Closed-walk bounds for the Γ-matrix Kitaev model on a bond-depleted checkerboard lattice, K = (1, 1, 1)

Spins 3/2, each with five anticommuting Hermitian matrices Γ that square to 1, sit on an infinite checkerboard lattice with 1/6 of its bonds removed. Its 2D cell has eight sites (A1 to A8), and A7(−1,−1) is A7 shifted by (−1,−1) cells. Each cell's 20 bonds form three symmetry classes:
class 1, K₁ = 1: A1–A2, A1–A3, A2–A6, A3–A6, A4–A7(−1,−1), A4–A8, A5–A7, A5–A8(1,1) (making squares)
class 2, K₂ = 1: A1–A4, A2–A7(0,−1), A3–A8(0,1), A5–A6 (making dimers)
class 3, K₃ = 1: A1–A8, A1–A8(0,1), A2–A4, A2–A4(1,0), A3–A5, A3–A5(−1,0), A6–A7, A6–A7(0,−1) (making chains)
A site uses a different Γ for each of its bonds in H = Σ K ΓᵢΓⱼ. Bound the ground-state energy per site, e, without assuming a flux sector.

Bounds are rounded outwards (lower ones down, upper ones up). Gaps come from the printed bounds.

Kitaev's mapping turns H into free Majorana fermions with conserved bond signs uᵢⱼ = −uⱼᵢ = ±1. For the best signs, e = −⟨|ε|⟩/2, averaged over the eigenvalues ε of Mᵢⱼ = iKuᵢⱼ. Row sums show |ε| ≤ 5. The moments μₙ = ⟨εⁿ⟩ count closed walks, and odd loops cancel against their reverses. Let w₁, w₂, w₃, w₄, w₅, w₆, w₇ be the mean product of iu around these loops, from −1 (π flux) to 1:
w₁: A1–A2–A4–A8, four squares a cell
w₂: A1–A2–A6–A3, two squares a cell
w₃: A1–A2–A6–A5–A3–A8(0,1), eight hexagons a cell
w₄: A1–A3–A6–A2–A4–A8, eight hexagons a cell
w₅: A1–A2–A7(0,−1)–A5(0,−1)–A3(0,−1)–A8, four hexagons a cell
w₆: A1–A2–A7(0,−1)–A6(0,−1)–A3(0,−1)–A8, four hexagons a cell
w₇: A1–A3–A5–A6–A2–A4, four hexagons a cell
With ΣK² = 5 at A1,
  μ₂ = 5
  μ₄ = 45 + 4w₁ + 2w₂
  μ₆ = 479 + 90w₁ + 48w₂ + 12w₃ + 12w₄ + 6w₅ + 6w₆ + 6w₇
  μ₈ = 5539 + 1600w₁ + 880w₂ + 352w₃ + 384w₄ + 192w₅ + 192w₆ + 176w₇ + 556v
where −1 ≤ v ≤ 1 averages the 270 further loops a cell that 8 steps can trace.

Cauchy–Schwarz gives e ≥ −√μ₂/2 ≥ −1.1181. An even polynomial that touches t = |ε| from above at 2 and 3 uses more:
  1116 + 583t² − 32t⁴ + t⁶ − 1500t = (t − 2)²(t − 3)²(31 + 10t + t²) ≥ 0.
Averaging gives 1500⟨|ε|⟩ ≤ 3070 − 38w₁ − 16w₂ + 12w₃ + 12w₄ + 6w₅ + 6w₆ + 6w₇, which is at most 3166, at w₁ = −1, w₂ = −1, w₃ = 1, w₄ = 1, w₅ = 1, w₆ = 1 and w₇ = 1. So e ≥ −1583/1500 > −1.0554.

For a trial sector, take u = 1 along each bond as listed, but −1 on A3–A6, A4–A8, A1–A4, A1–A8 and A6–A7(0,−1), repeated in every cell. Then w₁ = −1, w₂ = −1, w₃ = 1, w₄ = 1, w₅ = −1, w₆ = 1 and w₇ = 1, and this sector has μ₄ = 39 and μ₆ = 371. Hölder's inequality gives e ≤ −√(μ₂³/μ₄)/2 ≤ −0.8951, and polynomials under |ε| of degree 8 and 60 give −0.9983 and −1.0280. An uncertified band sum is −1.0282.

Any even polynomial above |ε| on [0, 5] bounds e from below once every loop is given its worst flux. A linear program picks one of each degree, and Sturm's theorem checks it. The last two columns describe the uncertified optimum, and like the gap they use the loop relations.
degree | loop types | e ≥ | with loop relations | relative gap to −1.0280 | touches at t | w₁, w₂, w₃, w₄
2 | 0 | −1.1181 | −1.1181 | 8.8% | 2.2 | –
4 | 2 | −1.0864 | −1.0864 | 5.7% | 2.1, 5.0 | −1, −1
6 | 7 | −1.0510 | −1.0457 | 1.7% | 1.5, 3.2 | −1, −1, 1, 1
8 | 46 | −1.0510 | −1.0433 | 1.5% | 1.5, 3.1, 5.0 | −1, −1, 1, 1
10 | 257 | −1.0510 | −1.0351 | 0.69% | 1.2, 2.3, 3.4 | −0.97, −0.97, 0.98, 0.99
Loops of types 1 and 5 merge into one of type 6, whose sign is their product. That relation requires −w₁ + w₅ + w₆ ≤ 1. Without the relations, the optimum at degree 6 has w₁ = −1, w₅ = 1 and w₆ = 1, which makes the left side 3.

The best lower bound is the table's entry for degree 10 with loop relations, from a separate polynomial that isn't printed. So −1.0351 ≤ e ≤ −1.0280. At degree 10 with the loop relations, w₁ ≥ −0.56 would force e ≥ −1.0278, so over 78% of those squares have π flux; and w₂ ≥ −0.4 would force e ≥ −1.0278, so over 70% of those squares have π flux; and w₃ ≤ 0.04 would force e ≥ −1.0279, so over 52% of those hexagons have zero flux. Only w₁, w₂ and w₃ were tested in this way.